Two-dimensional Be²⁺ in a cavity of radius 2, odd under reflection: a lower bound from the local energy, built term by term

Electrons 1 and 2 move in the xy plane around a fixed nucleus of charge 4. Their distances from it are a and b, and from each other u, and ∇ acts on the coordinates of both. A hard wall confines them to a ≤ 2 and b ≤ 2. E is the lowest level with orbital angular momentum 0 whose spatial wave function is odd under y → −y. In atomic units
  H = −∇²/2 + V, with V = −4/a − 4/b + 1/u.
A large variational calculation gives E ≈ −5.86557 (computed). The task is to prove a lower bound without a basis set.

The configurations are |a − b| ≤ u ≤ a + b, with a ≤ 2 and b ≤ 2. The cosines of the triangle's angles at 1, 2 and the nucleus are c₁ = (a² + u² − b²)/(2au), c₂ = (b² + u² − a²)/(2bu) and c = (a² + b² − u²)/(2ab). The Cartesian coordinates x₁, y₁, x₂, y₂ are measured from the nucleus. The lowest state is unique and has no nodes beyond those that its symmetry forces, so it is χ times a function of a, b and u that is symmetric in a and b, where χ = x₁y₂ − y₁x₂. As ∇²χ = 0, ∇²(χf) = χΔf, where Δf = ∇²f + 2∇χ·∇f/χ. Then
  |∇a|² = 1, |∇b|² = 1, |∇u|² = 2, ∇a·∇b = 0, ∇a·∇u = c₁, ∇b·∇u = c₂, Δa = 3/a, Δb = 3/b, Δu = 6/u.

The local energy of φ = χ exp(−S) is
  W = Hφ/φ = V + ΔS/2 − |∇S|²/2.
For any state ψ of this form, integration by parts gives ⟨ψ|H − W|ψ⟩ = ∫|∇ψ − ψ∇φ/φ|²/2 ≥ 0, so E ≥ inf W (Barta's inequality). Here S must be finite inside the region. It may have cusps, but no kink across a surface, which would add a delta function to W. W is concave in the coefficients of S, so optimizing them is a convex problem with one constraint for each configuration, and only a few constraints are active. Adding a multiple of f to S changes W at the rate Δf/2 − ∇S·∇f. It can raise the best bound by at most its coefficient times the sum of these rates, weighted by the active constraints' Lagrange multipliers. Limits are for ε → 0⁺. Where W diverges, the constraint is that its leading coefficient is not negative, and the rates are those of that coefficient. The rates use the printed coefficients. Multipliers and optimized values are only computed. The multipliers add up to 1, apart from those where W diverges, and negligible ones are left out. “Proved” means that W ≥ the bound, with its denominators cleared, was verified rigorously for all configurations by Bernstein subdivision. Proved bounds are rounded down, and the gaps and their percentages come from the bounds and E as printed.

Start with S = α(a + b) + βu + γ(ln(4 − a²) + ln(4 − b²)), for which
  W = (3α − 8)/(2a) + (3α − 8)/(2b) + (3β + 1)/u − β² − 4γ/(4 − a²) − 2γa²/(4 − a²)² − 4γ/(4 − b²) − 2γb²/(4 − b²)² − (α − 2γa/(4 − a²))²/2 − (α − 2γb/(4 − b²))²/2 − βc₁(α − 2γa/(4 − a²)) − βc₂(α − 2γb/(4 − b²)).
With γ = −0.02, β = −0.07 and α = 2.67, E ≥ −6.57 is proved, which leaves a gap of 0.70 to the computed E.
At the optimum, the active constraints are:
  (1) a = 1.704, b = 0.21, u = 1.494 (in line on the same side of the nucleus): multiplier 0.57
  (2) a = 1.62, b = 1.62, u = 2.47 (99° apart as seen from the nucleus): multiplier 0.43
Constraint (1) lies on a = b + ℓ, u = ℓ for some ℓ, where
  W = (3α − 8)/(2b) + (3β + 1)/ℓ − 4γ/((2 + b + ℓ)(2 − b − ℓ)) − 2γ(b + ℓ)²/((2 + b + ℓ)²(2 − b − ℓ)²) − 4γ/(4 − b²) − 2γb²/(4 − b²)² + (3α − 8)/(2(b + ℓ)) − (α + β − 2γ(b + ℓ)/((2 + b + ℓ)(2 − b − ℓ)))²/2 − (α − β − 2γb/(4 − b²))²/2.

Each new term comes from a scan of simple ones, with constants sized from the variational wave function. Every candidate in turn is added, with all the coefficients roughly optimized, and one is picked by how much of the gap it closes, with a penalty for a long Δf. The other candidates shown are sampled afterwards, favouring those that gain, but leaving out any that beat it or nearly tie. Pairs of the candidates shown are tried too, though some may be skipped. A pair is kept only if it looks clearly better than those tried that include the term picked and have no tiny coefficient. The search also tries dropping a term that it added earlier, or changing any constant in it. These tries are reported only when they are adopted.

Round 1. About 120 candidates are tried for a term δf, including these:
  f = a²u + b²u, Δf = 6a²/u + 6b²/u + 16u + 4ac₁ + 4bc₂.
  f = (b − u)²/(0.3 + a) + (a − u)²/(0.3 + b).
  f = abu/(1 + a + b + u)².
  f = (a − u)/(2 + a + u) + (b − u)/(2 + b + u).
  f = ln(3 + u), Δf = 6/(u(3 + u)) − 2/(3 + u)².
  f = a² + b², Δf = 16.
With all the coefficients optimized again:
  f | rates at (1), (2) | weighted sum | best δ | bound
  a²u + b²u | 5.8, −33 | −11 | −0.015 | −6.48
  (b − u)²/(0.3 + a) + (a − u)²/(0.3 + b) | −3.4, −0.14 | −2.0 | −0.020 | −6.53
  abu/(1 + a + b + u)² | 0.44, −0.23 | 0.15 | 0.15 | −6.54
  (a − u)/(2 + a + u) + (b − u)/(2 + b + u) | 0.58, 0.16 | 0.40 | 0.39 | −6.45
  ln(3 + u) | 0.415, −0.543 | 0.0031 | no gain (meaning under about 1% of what is left to gain)
  a² + b² | −2.2, −9.3 | −5.3 | −0.40 | −6.14
Keep a² + b², so that S = α(a + b) + βu + γ(ln(4 − a²) + ln(4 − b²)) + δ(a² + b²).
With δ = −0.4, γ = −0.98, β = −0.104 and α = 2.78, E ≥ −6.15 is proved, which leaves a gap of 0.28.
At the optimum, the active constraints are:
  (1) a = 0.59, b = 0.59, u = 1.18 (in line on opposite sides of the nucleus): multiplier 0.52
  (2) a = 1.39, b = 0.32, u = 1.07 (in line on the same side of the nucleus): multiplier 0.47
  (3) a = 1.78, b = 0.35, u = 1.43 (in line on the same side of the nucleus): multiplier 0.01
Constraint (1) lies on a = b, u = 2b, where
  W = 3(2α + β − 5)/(2b) + 8δ − 8γ/(4 − b²) − 4γb²/(4 − b²)² − (α + β + 2δb − 2γb/(4 − b²))².

Round 2. About 120 candidates are tried for a term ηf, including these:
  f = ln(10 + a + b + u), Δf = 3/(a(10 + a + b + u)) + 3/(b(10 + a + b + u)) + 6/(u(10 + a + b + u)) − 2(2 + c₁ + c₂)/(10 + a + b + u)².
  f = au/(a + b + u) + bu/(a + b + u), Δf = (6a³b − 2a³u + 12a²b² − 2a²bu + 2a²u² + 6ab³ − 2ab²u + 3au³ − 2b³u + 2b²u² + 3bu³)/(abu(a + b + u)²).
  f = au/(5 + a + u) + bu/(5 + b + u).
  f = b²/(2 + a + u) + a²/(2 + b + u).
  f = (b − u)²/(0.3 + a)² + (a − u)²/(0.3 + b)².
  f = u²/(a + b), Δf = 16/(a + b) − 3u²/(a(a + b)²) − 3u²/(b(a + b)²) − 4u(c₁ + c₂)/(a + b)² + 4u²/(a + b)³.
With all the coefficients optimized again:
  f | rates at (1), (2), (3) | weighted sum | best η | bound
  ln(10 + a + b + u) | −0.225, 0.207, −0.281 | −0.023 | −4.2 | −6.076
  au/(a + b + u) + bu/(a + b + u) | −0.61, 0.66, −1.0 | −0.017 | no gain
  au/(5 + a + u) + bu/(5 + b + u) | −0.22, 0.51, −0.58 | 0.12 | 0.62 | −6.092
  b²/(2 + a + u) + a²/(2 + b + u) | 0.56, −1.6, −4.0 | −0.50 | −0.34 | −6.006
  (b − u)²/(0.3 + a)² + (a − u)²/(0.3 + b)² | −8.4, −7.7, −7.7 | −8.1 | −0.0095 | −6.097
  u²/(a + b) | −5.04, 4.98, 2.00 | −0.26 | no gain
Keep b²/(2 + a + u) + a²/(2 + b + u), so that S = α(a + b) + βu + γ(ln(4 − a²) + ln(4 − b²)) + δ(a² + b²) + η(b²/(2 + a + u) + a²/(2 + b + u)).
With η = −0.35, δ = −0.2, γ = −0.76, β = −0.147 and α = 2.692, E ≥ −6.011 is proved, which leaves a gap of 0.15.
At the optimum, the active constraints are:
  (1) a = 0.576, b = 0.565, u = 0.951 (113° apart as seen from the nucleus): multiplier 0.46
  (2) a = 1.02, b = 0.31, u = 0.89 (57° apart as seen from the nucleus): multiplier 0.42
  (3) a = 1.58, b = 1.58, u = 2.06 (81° apart as seen from the nucleus): multiplier 0.12

Round 3. About 110 candidates are tried for a term ζf, including these:
  f = (b − u)/(0.3 + a) + (a − u)/(0.3 + b), Δf = 3/(b(0.3 + a)) − 6/(u(0.3 + a)) − 3(b − u)/(a(0.3 + a)²) + 2c₁/(0.3 + a)² + 2(b − u)/(0.3 + a)³ + 3/(a(0.3 + b)) − 6/(u(0.3 + b)) − 3(a − u)/(b(0.3 + b)²) + 2c₂/(0.3 + b)² + 2(a − u)/(0.3 + b)³.
  f = a⁴ + b⁴, Δf = 24a² + 24b².
  f = u²/(a + b).
  f = au + bu, Δf = 6a/u + 3u/a + 6b/u + 3u/b + 2c₁ + 2c₂.
With all the coefficients optimized again:
  f | rates at (1), (2), (3) | weighted sum | best ζ | bound
  (b − u)/(0.3 + a) + (a − u)/(0.3 + b) | 3.6, −5.4, 0.0072 | −0.61 | −0.0067 | −6.004
  a⁴ + b⁴ | 4.1, 2.8, −48 | −2.7 | −0.018 | −5.977
  u²/(a + b) | −1.2, 3.5, −1.3 | 0.76 | 0.023 | −5.996
  au + bu | 0.892, 4.15, −18.1 | −0.019 | no gain
Keep a⁴ + b⁴, so that S = α(a + b) + βu + γ(ln(4 − a²) + ln(4 − b²)) + δ(a² + b²) + η(b²/(2 + a + u) + a²/(2 + b + u)) + ζ(a⁴ + b⁴).
With ζ = −0.018, η = −0.4, δ = −0.2, γ = −0.98, β = −0.15 and α = 2.67, E ≥ −5.983 is proved, which leaves a gap of 0.12.
At the optimum, the active constraints are:
  (1) a = 0.77, b = 0.72, u = 1.13 (99° apart as seen from the nucleus): multiplier 0.76
  (2) a = 0.791, b = 0.166, u = 0.625 (in line on the same side of the nucleus): multiplier 0.19
  (3) a = 1.67, b = 1.67, u = 2.24 (84° apart as seen from the nucleus): multiplier 0.05

Round 4. About 110 candidates are tried for a term κf, including these:
  f = ln(1 + (a − u)²) + ln(1 + (b − u)²).
  f = ln(1 + a + b − u), Δf = 3/(a(1 + a + b − u)) + 3/(b(1 + a + b − u)) − 6/(u(1 + a + b − u)) − 2(2 − c₁ − c₂)/(1 + a + b − u)².
  f = ln(0.5 + a + b − u), Δf = 3/(a(0.5 + a + b − u)) + 3/(b(0.5 + a + b − u)) − 6/(u(0.5 + a + b − u)) − 2(2 − c₁ − c₂)/(0.5 + a + b − u)².
  f = au/(0.5 + a + u) + bu/(0.5 + b + u).
  f = au/(a + b + u) + bu/(a + b + u).
  f = (b − u)/(0.3 + a) + (a − u)/(0.3 + b).
With all the coefficients optimized again:
  f | rates at (1), (2), (3) | weighted sum | best κ | bound
  ln(1 + (a − u)²) + ln(1 + (b − u)²) | 1.2, 0.95, −0.22 | 1.1 | 0.016 | −5.967
  ln(1 + a + b − u) | −0.23, −0.72, −1.3 | −0.38 | −0.059 | −5.964
  ln(0.5 + a + b − u) | −0.60, −2.2, −1.7 | −0.96 | −0.018 | −5.968
  au/(0.5 + a + u) + bu/(0.5 + b + u) | −0.92, 3.4, −3.7 | −0.24 | −0.26 | −5.932
  au/(a + b + u) + bu/(a + b + u) | −0.65, 2.1, −2.6 | −0.23 | −0.24 | −5.948
  (b − u)/(0.3 + a) + (a − u)/(0.3 + b) | 1.4, −19, 0.13 | −2.5 | −0.0015 | −5.974
Keep au/(0.5 + a + u) + bu/(0.5 + b + u), so that S = α(a + b) + βu + γ(ln(4 − a²) + ln(4 − b²)) + δ(a² + b²) + η(b²/(2 + a + u) + a²/(2 + b + u)) + ζ(a⁴ + b⁴) + κ(au/(0.5 + a + u) + bu/(0.5 + b + u)).
With κ = −0.26, ζ = −0.017, η = −0.5, δ = −0.2, γ = −0.985, β = −0.094 and α = 2.786, E ≥ −5.934 is proved, which leaves a gap of 0.068.
At the optimum, the active constraints are:
  (1) a = 0.829, b = 0.555, u = 0.94 (83° apart as seen from the nucleus): multiplier 0.95
  (2) a = 1.67, b = 1.67, u = 1.7 (61° apart as seen from the nucleus): multiplier 0.05
  (3) a = 0.8 + ε, b = ε, u = 0.8 (electron 2 at the nucleus, in line on the same side of the nucleus): εW → 3α/2 − 6η/49 + 12κ/13 − 4, multiplier 0.56
  (4) a = 0.8, b = 0.8, u = ε (electrons 1 and 2 together): εW → 3β − 24η/49 + 48κ/13 + 1, multiplier 0.0032

Round 5. About 80 candidates are tried for a term νf, including these:
  f = ab/(a + b), Δf = 3a/(b(a + b)) + 3b/(a(a + b)) − 5a/(a + b)² − 5b/(a + b)² + 4ab/(a + b)³.
  f = ln(1 + (a − b)²), Δf = 6(a − b)/(a(1 + (a − b)²)) − 6(a − b)/(b(1 + (a − b)²)) + 4/(1 + (a − b)²) − 8(a − b)²/(1 + (a − b)²)².
  f = a²b², Δf = 8a² + 8b².
  f = ab/(a + b + u), Δf = 3a/(b(a + b + u)) + 3b/(a(a + b + u)) − a(5 + 2c₂)/(a + b + u)² − 6ab/(u(a + b + u)²) − b(5 + 2c₁)/(a + b + u)² + 4ab(2 + c₁ + c₂)/(a + b + u)³.
  f = abu, Δf = 6ab/u + 3au/b + 3bu/a + 2ac₂ + 2bc₁.
With all the coefficients optimized again:
  f | rates at (1), (2), (3), (4) | weighted sum | best ν | bound
  ab/(a + b) | −0.44, −1.8, 1.5, 0 | 0.33 | 0.046 | −5.919
  ln(1 + (a − b)²) | 1.2, 2, −1.5, 0 | 0.4 | 0.014 | −5.929
  a²b² | 0.75, −55, 0, 0 | −2.0 | −0.012 | −5.910
  ab/(a + b + u) | −0.25, −1.3, 0.75, −0.75 | 0.12 | 0.13 | −5.920
  abu | 0.641, −22.9, 0.96, 1.92 | 0.0077 | no gain
Keep a²b², so that S = α(a + b) + βu + γ(ln(4 − a²) + ln(4 − b²)) + δ(a² + b²) + η(b²/(2 + a + u) + a²/(2 + b + u)) + ζ(a⁴ + b⁴) + κ(au/(0.5 + a + u) + bu/(0.5 + b + u)) + νa²b².
With ν = −0.012, κ = −0.27, ζ = −0.015, η = −0.65, δ = −0.155, γ = −0.99, β = −0.105 and α = 2.7805, E ≥ −5.912 is proved, which leaves a gap of 0.046.

In all, S = 2.7805(a + b) − 0.105u − 0.99(ln(4 − a²) + ln(4 − b²)) − 0.155(a² + b²) − 0.65(b²/(2 + a + u) + a²/(2 + b + u)) − 0.015(a⁴ + b⁴) − 0.27(au/(0.5 + a + u) + bu/(0.5 + b + u)) − 0.012a²b²
gives E ≥ −5.912. The gap is 6.6% of the first one. Optimized, all the terms give −5.910, and leaving out one that was added earlier would give:
  without a² + b²: −5.958
  without b²/(2 + a + u) + a²/(2 + b + u): −6.10
  without a⁴ + b⁴: −5.943
  without au/(0.5 + a + u) + bu/(0.5 + b + u): −5.959